A rational local energy for a three-term power-law potential in three dimensions

(a) A particle in three dimensions has H = −∇² + V with V = r³/4 − 1/r + 18/r² (ħ²/2m = 1). E₀ is its lowest energy with angular momentum ℓ = 3. Bound E₀ by Barta's inequality, with a polynomial factor in the positive function, and by a trial state.
(b) As in (a), with V = r³/4 − 4/r + 18/r².
(c) As in (a), with V = r³/4 − 6/r + 18/r².

Bounds are rounded outwards (lower ones down, upper ones up). Gaps and percentages come from the rounded numbers as printed.

(a) Writing ψ = r³Yf(r), with Y a spherical harmonic, makes f a radial function in 9 dimensions, with ∇²f = f″ + 8f′/r and weight r⁸.

If f > 0 and U = Hf/f, the energy of any gf is ∫f²(g′² + Ug²) with the same weight, so E₀ ≥ inf U.

Take f = φ = r² e^(−5r/2). Then
  f′/φ = 2/r − 5/2
  ∇²f/φ = 25/4 − 30/r + 18/r²
  U = r³/4 − 25/4 + 29/r
  r(U − 37/4) = r⁴/4 − 31r/2 + 29 = (1/4)(r² − 31/5)² + (31/10)(r − 5/2)² + 3/200 ≥ 0
so E₀ ≥ 37/4 = 9.25.

Take f = (1 − 27r/20 + 11r²/20)φ with φ = r² e^(−15r/4). It is positive, as 11r²/20 − 27r/20 + 1 = (11/20)(r − 27/22)² + 151/880. Then
  f′/φ = −33r²/16 + 581r/80 − 39/5 + 2/r
  ∇²f/φ = 495r²/64 − 3327r/64 + 8731/80 − 171/(2r) + 18/r²
  U = (11r⁵/80 − 27r⁴/80 + r³/4 − 495r²/64 + 16459r/320 − 7831/80 + 301/(5r))/(1 − 27r/20 + 11r²/20)
  r(11r² − 27r + 20)(U − 79/8) = 11r⁶/4 − 27r⁵/4 + 5r⁴ − 4213r³/16 + 20725r²/16 − 8621r/4 + 1204 = (r − 8/5)²[(r − 5/2)²(11r²/4 + 79r/5 + 933/400) + 64(r − 8/3)² + 56r/375 + 359/576] + 8r²/25 + 2963r/12500 ≥ 0
so E₀ ≥ 79/8 > 9.87.

Upper bound. The mean energy of any trial state is at least E₀. The state f = r² e^(−a²r²/2) has ⟨rⁿ⁺²⟩/⟨rⁿ⟩ = (n + 13)/(2a²) and ⟨r⟩ = 1024/(231√π·a), and kinetic energy 71a²/22. So ⟨H⟩ = 71a²/22 + 256/(33√π·a³) − 512a/(693√π) + 36a²/11, which has a minimum near a = 1.01, and a = 1 gives E₀ ≤ 71/22 + 256/(33√π) − 512/(693√π) + 36/11 < 10.46.

So 9.87 ≤ E₀ ≤ 10.46, a gap of 13% of the height above the bottom of the well (4.53). Numerically (uncertified) E₀ ≈ 10.448. On the same scale the lower bounds 9.25 and 9.87 miss it by 26% and 13%, and the upper by 0.26%.

(b) Take f = φ = r² e^(−5r/2). Then
  f′/φ = 2/r − 5/2
  ∇²f/φ = 25/4 − 30/r + 18/r²
  U = r³/4 − 25/4 + 26/r
  r(U − 8) = r⁴/4 − 57r/4 + 26 = (r − 5/2)²(r²/4 + 5r/4 + 191/144) + (121/36)(r − 101/44)² ≥ 0
so E₀ ≥ 8.

Take f = (1 − 8r/5 + 4r²/5)φ with φ = r² e^(−19r/5). It is positive, as 4r²/5 − 8r/5 + 1 = (4/5)(r − 1)² + 1/5. Then
  f′/φ = −76r²/25 + 232r/25 − 43/5 + 2/r
  ∇²f/φ = 1444r²/125 − 8968r/125 + 3369/25 − 468/(5r) + 18/r²
  U = (r⁵/5 − 2r⁴/5 + r³/4 − 1444r²/125 + 8568r/125 − 2849/25 + 304/(5r))/(1 − 8r/5 + 4r²/5)
  r(4r² − 8r + 5)(U − 259/30) = r⁶ − 2r⁵ + 5r⁴/4 − 6922r³/75 + 30884r²/75 − 18389r/30 + 304 = (r − 13/5)²[(r − 4/3)²(r² + 88r/15 + 7499/300) + 1207r/6750 + 2719/6750] + (1/4)(r − 9/5)² + 11r/6250 + 2347/37500 ≥ 0
so E₀ ≥ 259/30 > 8.633.

Upper bound. The state f = r² e^(−a²r²/2) has ⟨rⁿ⁺²⟩/⟨rⁿ⟩ = (n + 13)/(2a²) and ⟨r⟩ = 1024/(231√π·a), and kinetic energy 71a²/22. So ⟨H⟩ = 71a²/22 + 256/(33√π·a³) − 2048a/(693√π) + 36a²/11, which has a minimum near a = 1.03, and a = 26/25 gives E₀ ≤ 23998/6875 + 500000/(72501√π) − 53248/(17325√π) + 24336/6875 < 9.188.

So 8.633 ≤ E₀ ≤ 9.188, a gap of 12% of the height above the bottom of the well (4.70). Numerically (uncertified) E₀ ≈ 9.1804. On the same scale the lower bounds 8.000 and 8.633 miss it by 25% and 12%, and the upper by 0.16%.

(c) Take f = φ = r² e^(−5r/2). Then
  f′/φ = 2/r − 5/2
  ∇²f/φ = 25/4 − 30/r + 18/r²
  U = r³/4 − 25/4 + 24/r
  r(U − 57/8) = r⁴/4 − 107r/8 + 24 = (r − 5/2)²(r²/4 + 5r/4 + 93/112) + (27/7)(r − 53/24)² ≥ 0
so E₀ ≥ 57/8 = 7.125.

Take f = (1 − 7r/5 + 3r²/5)φ with φ = r² e^(−4r). It is positive, as 3r²/5 − 7r/5 + 1 = (3/5)(r − 7/6)² + 11/60. Then
  f′/φ = −12r²/5 + 8r − 41/5 + 2/r
  ∇²f/φ = 48r²/5 − 304r/5 + 604/5 − 90/r + 18/r²
  U = (3r⁵/20 − 7r⁴/20 + r³/4 − 48r²/5 + 286r/5 − 508/5 + 294/(5r))/(1 − 7r/5 + 3r²/5)
  r(3r² − 7r + 5)(U − 31/4) = 3r⁶/4 − 7r⁵/4 + 5r⁴/4 − 285r³/4 + 1361r²/4 − 2187r/4 + 294 = (r − 3/2)²[r(r − 5/2)²(3r/4 + 17/4) + (141/8)(r − 383/141)² + 2143/9024] + (3/188)(r − 59/8)² ≥ 0
so E₀ ≥ 31/4 = 7.75.

Upper bound. The state f = r² e^(−a²r²/2) has ⟨rⁿ⁺²⟩/⟨rⁿ⟩ = (n + 13)/(2a²) and ⟨r⟩ = 1024/(231√π·a), and kinetic energy 71a²/22. So ⟨H⟩ = 71a²/22 + 256/(33√π·a³) − 1024a/(231√π) + 36a²/11, which has a minimum near a = 1.04, and a = 26/25 gives E₀ ≤ 23998/6875 + 500000/(72501√π) − 26624/(5775√π) + 24336/6875 < 8.3203.

So 7.7500 ≤ E₀ ≤ 8.3203, a gap of 12% of the height above the bottom of the well (4.82). Numerically (uncertified) E₀ ≈ 8.31841. On the same scale the lower bounds 7.1250 and 7.7500 miss it by 25% and 12%, and the upper by 0.039%.